He⁺ in a spherical cavity with a harmonic potential: hypervirial bounds

In atomic units, H = −½∇² − 2/r + 0.005r² acts in the 3D continuum region r < 4, with ψ = 0 at r = 4. Use moments of the density to locate E, the lowest level with ℓ = 2, and its force on the wall at r = R = 4, meaning −∂E/∂R at fixed potential. Levels are counted within that sector.

Bounds, including intermediate ones, are rounded outwards (lower ones down, upper ones up), and the e at which the search starts is rounded down. Gaps come from the printed numbers.

With r = 4x and e = 32E, u = r × (radial function) obeys −u″ + Qu = eu, where Q = 6/x² − 16/x + (64/25)x². Let ∫u² dx = 1 and w = u′(1)². For g(0) = 0, the commutator with g∂ + ∂g gives ⟨Dg⟩ = g(1)w, where Dg = ½g‴ + 2(e − Q)g′ − Q′g. So
  g = x: w = 2e + 16⟨1/x⟩ − (256/25)⟨x²⟩
  g = x²: w = 4e⟨x⟩ − 12⟨1/x⟩ + 48 − (384/25)⟨x³⟩
  g = x³: w = 6e⟨x²⟩ − 21 + 80⟨x⟩ − (512/25)⟨x⁴⟩
  g = x⁴: w = 8e⟨x³⟩ − 24⟨x⟩ + 112⟨x²⟩ − (128/5)⟨x⁵⟩
  g = x⁵: w = 10e⟨x⁴⟩ − 18⟨x²⟩ + 144⟨x³⟩ − (768/25)⟨x⁶⟩
  g = x⁶: w = 12e⟨x⁵⟩ + 176⟨x⁴⟩ − (896/25)⟨x⁷⟩
  g = x⁷: w = 14e⟨x⁶⟩ + 33⟨x⁴⟩ + 208⟨x⁵⟩ − (1024/25)⟨x⁸⟩
  g = x⁸: w = 16e⟨x⁷⟩ + 84⟨x⁵⟩ + 240⟨x⁶⟩ − (1152/25)⟨x⁹⟩
If Dg > 0 inside and g(1) ≤ 0, the two sides have opposite signs, so no level has that e. Dg is linear in e, so checking two energies excludes all between. The windows below are placed knowing the levels, from local-energy bounds.

The term 0.005r² is at least 0. Removing the wall at r = 4 lowers every level, to the Coulomb level n = 2 + 1 = 3, so E ≥ −2²/(2·3²) ≥ −0.2223. The search therefore starts at e = −8.

g = x − 3x² + 2x³ has g(1) = 0 and
  x·Dg = e(2x − 12x² + 12x³) + 52 − 186x + 160x² − (256/25)x³ + (1152/25)x⁴ − (1024/25)x⁵.
At e = −8 that is 52 − 202x + 256x² − (2656/25)x³ + (1152/25)x⁴ − (1024/25)x⁵, which stays above 2.7 on 0 < x < 1, coming closest near x = 0.58.
At e = −4 that is 52 − 194x + 208x² − (1456/25)x³ + (1152/25)x⁴ − (1024/25)x⁵, which stays above 0.6 on 0 < x < 1, coming closest near x = 0.57.
This excludes −8 ≤ e ≤ −4.

g = 2x − 9x² + 69x³ − 171x⁴ + 157x⁵ − 48x⁶ has g(1) = 0 and
  x·Dg = e(4x − 36x² + 414x³ − 1368x⁴ + 1570x⁵ − 576x⁶) + 140 − 1881x + 9624x² − (549962/25)x³ + (568656/25)x⁴ − (246528/25)x⁵ + (21888/5)x⁶ − (120576/25)x⁷ + (43008/25)x⁸.
At e = −4 that is 140 − 1897x + 9768x² − (591362/25)x³ + (705456/25)x⁴ − (403528/25)x⁵ + (33408/5)x⁶ − (120576/25)x⁷ + (43008/25)x⁸, which stays above 1.9 on 0 < x < 1, coming closest near x = 0.22.
At e = 1 that is 140 − 1877x + 9588x² − (539612/25)x³ + (534456/25)x⁴ − (207278/25)x⁵ + (19008/5)x⁶ − (120576/25)x⁷ + (43008/25)x⁸, which stays above 0.38 on 0 < x < 1, coming closest near x = 0.60.
This excludes −4 ≤ e ≤ 1.

g = x − 13x² + 178x³ − 1149x⁴ + 3196x⁵ − 4266x⁶ + 2722x⁷ − 669x⁸ has g(1) = 0 and
  x·Dg = e(2x − 52x² + 1068x³ − 9192x⁴ + 31960x⁵ − 51192x⁶ + 38108x⁷ − 10704x⁸) + 172 − 4362x + 41816x² − (4655656/25)x³ + (11510592/25)x⁴ − (16615886/25)x⁵ + (2696972/5)x⁶ − (6468528/25)x⁷ + (3822336/25)x⁸ − (2787328/25)x⁹ + (770688/25)x¹⁰.
At e = 18 that is 172 − 4326x + 40880x² − (4175056/25)x³ + (7374192/25)x⁴ − (2233886/25)x⁵ − (1910308/5)x⁶ + (10680072/25)x⁷ − (994464/25)x⁸ − (2787328/25)x⁹ + (770688/25)x¹⁰, which stays above 1.7 on 0 < x < 1, coming closest near x = 0.75.
At e = 26 that is 172 − 4310x + 40464x² − (3961456/25)x³ + (5535792/25)x⁴ + (4158114/25)x⁵ − (3957988/5)x⁶ + (18301672/25)x⁷ − (3135264/25)x⁸ − (2787328/25)x⁹ + (770688/25)x¹⁰, which stays above 0.44 on 0 < x < 1, coming closest near x = 0.38.
This excludes 18 ≤ e ≤ 26.

Local-energy bounds show that the lowest level is the only one between e = 1 and 18, with the next Δ ≈ 43.3 higher. For each degree of g, linear programs extend chains of excluded windows inwards from those two values until the steps become small, each aimed part of the way to the known level and checked exactly. On what is left, any g with g(1) = 1 puts w between the extremes of Dg.
degree | new windows | e ≥ | e ≤ | gap/Δ | w ≥ | w ≤ | seconds
4 | 0 | 1 | 18 | 0.39 | 25 | 64 | 0.06
6 | 1 | 1 | 18 | 0.39 | 27 | 63 | 0.1
8 | 12 | 6.0 | 9.1 | 0.072 | 36.9 | 43.5 | 0.4
10 | 17 | 6.65 | 6.95 | 0.0069 | 38.34 | 38.98 | 0.6
12 | 18 | 6.8691 | 6.8736 | 1.0e-4 | 38.8089 | 38.8185 | 0.8
14 | 28 | 6.870962 | 6.871018 | 1.3e-6 | 38.81270 | 38.81284 | 1
The best of these give 0.2147175 ≤ E ≤ 0.2147194, and the force w/(2R³) = w/128 lies between 0.3032242 and 0.3032254.

The eigenfunction has e ≈ 6.87, ⟨1/x⟩ ≈ 1.810, ⟨x⟩ ≈ 0.5972 and ⟨x²⟩ ≈ 0.3792 (uncertified), so the first relation reads w ≈ 13.74 + 28.96 − 3.88 ≈ 38.8.